A hexagon in the magnetic field B = 1

The vertices are (0, 0), (6, 2), (7, 4), (5, 6), (4, 6) and (1, 3). Bound the lowest eigenvalue λ₁ of the continuum (−i∇ − A)², with curl A = B and hard walls.

Bounds, including that on |A|, are rounded outwards (lower ones down, upper ones up). Percentages come from the printed bounds.

The flux is 1×22/2π = 3.50 quanta. Take A = B(0.2x − 0.5y + 0.7, 0.5x − 0.2y − 1.3).

corner | A/B | squared
(0, 0) | (0.7, −1.3) | 2.18
(6, 2) | (0.9, 1.3) | 2.5
(7, 4) | (0.1, 1.4) | 1.97
(5, 6) | (−1.3, 0) | 1.69
(4, 6) | (−1.5, −0.5) | 2.5
(1, 3) | (−0.6, −1.4) | 2.32

So |A| ≤ 1.59B, and by the triangle inequality no √λₙ moves faster than 1.59 per unit of B. If the bound so carried for level n exceeds Ritz value n − 1, Lehmann–Goerisch restores tight lower bounds below n. Each step thus spends at least one level. At B = 0, where Lehmann–Goerisch starts the chain from Liu's bound on a higher level, 1.0300 ≤ λ₁ ≤ 1.0302. Each row carries one bound to the next field, checks it against the Ritz value below it, and encloses λ₁ there.

at the old B | new B | carried bound | Ritz | λ₁
λ₂₃ ≥ 15.99 | 0.01 | (√15.99 − 0.0159)² ≥ 15.86 | λ₂₂ ≤ 15.51 | 1.030 to 1.031
λ₂₁ ≥ 15.12 | 0.03 | (√15.12 − 0.0318)² ≥ 14.87 | λ₂₀ ≤ 14.43 | 1.030 to 1.031
λ₂₀ ≥ 14.28 | 0.04 | (√14.28 − 0.0159)² ≥ 14.16 | λ₁₉ ≤ 13.72 | 1.030 to 1.031
λ₁₉ ≥ 13.60 | 0.06 | (√13.60 − 0.0318)² ≥ 13.36 | λ₁₈ ≤ 13.09 | 1.031 to 1.032
λ₁₇ ≥ 12.66 | 0.14 | (√12.66 − 0.1272)² ≥ 11.77 | λ₁₆ ≤ 11.57 | 1.036 to 1.037
λ₁₆ ≥ 11.48 | 0.16 | (√11.48 − 0.0318)² ≥ 11.26 | λ₁₅ ≤ 11.08 | 1.037 to 1.038
λ₁₅ ≥ 10.99 | 0.19 | (√10.99 − 0.0477)² ≥ 10.67 | λ₁₄ ≤ 10.53 | 1.041 to 1.042
λ₁₄ ≥ 10.44 | 0.23 | (√10.44 − 0.0636)² ≥ 10.03 | λ₁₃ ≤ 9.899 | 1.046 to 1.047
λ₁₃ ≥ 9.817 | 0.3 | (√9.817 − 0.1113)² ≥ 9.131 | λ₁₂ ≤ 9.073 | 1.057 to 1.058
λ₁₂ ≥ 8.999 | 0.32 | (√8.999 − 0.0318)² ≥ 8.809 | λ₁₁ ≤ 8.699 | 1.061 to 1.062
λ₁₁ ≥ 8.654 | 0.43 | (√8.654 − 0.1749)² ≥ 7.655 | λ₁₀ ≤ 7.565 | 1.086 to 1.087
λ₁₀ ≥ 7.521 | 0.48 | (√7.521 − 0.0795)² ≥ 7.091 | λ₉ ≤ 6.979 | 1.099 to 1.100
λ₉ ≥ 6.957 | 0.51 | (√6.957 − 0.0477)² ≥ 6.707 | λ₈ ≤ 6.632 | 1.108 to 1.109
λ₈ ≥ 6.595 | 0.63 | (√6.595 − 0.1908)² ≥ 5.651 | λ₇ ≤ 5.580 | 1.149 to 1.150
λ₇ ≥ 5.562 | 0.67 | (√5.562 − 0.0636)² ≥ 5.266 | λ₆ ≤ 5.169 | 1.164 to 1.165
λ₆ ≥ 5.154 | 0.82 | (√5.154 − 0.2385)² ≥ 4.127 | λ₅ ≤ 4.063 | 1.229 to 1.230
λ₅ ≥ 4.059 | 0.86 | (√4.059 − 0.0636)² ≥ 3.806 | λ₄ ≤ 3.779 | 1.249 to 1.250
λ₄ ≥ 3.751 | 1 | (√3.751 − 0.2226)² ≥ 2.938 | λ₃ ≤ 2.689 | 1.32296 to 1.32301

After 18 steps with 451 quintic functions (3.8 s), 1.32296 ≤ λ₁ ≤ 1.32301, a width of 0.017% of the magnetic shift, which is about 1.32301 − 1.0300 = 0.29301. Also 1.893 ≤ λ₂ ≤ 1.894 and 2.687 ≤ λ₃ ≤ 2.689. The Landau bound λ₁ ≥ B reaches 76% of λ₁, and the diamagnetic bound, which is the field-free 1.0300, reaches 78%. Uncertified, the field-free state has the position covariance C ≈ [0.876, 0.274; 0.274, 0.635], so its shift B² det C/tr C ≈ 0.318 in the best linear gauge is 1.09 times the true one.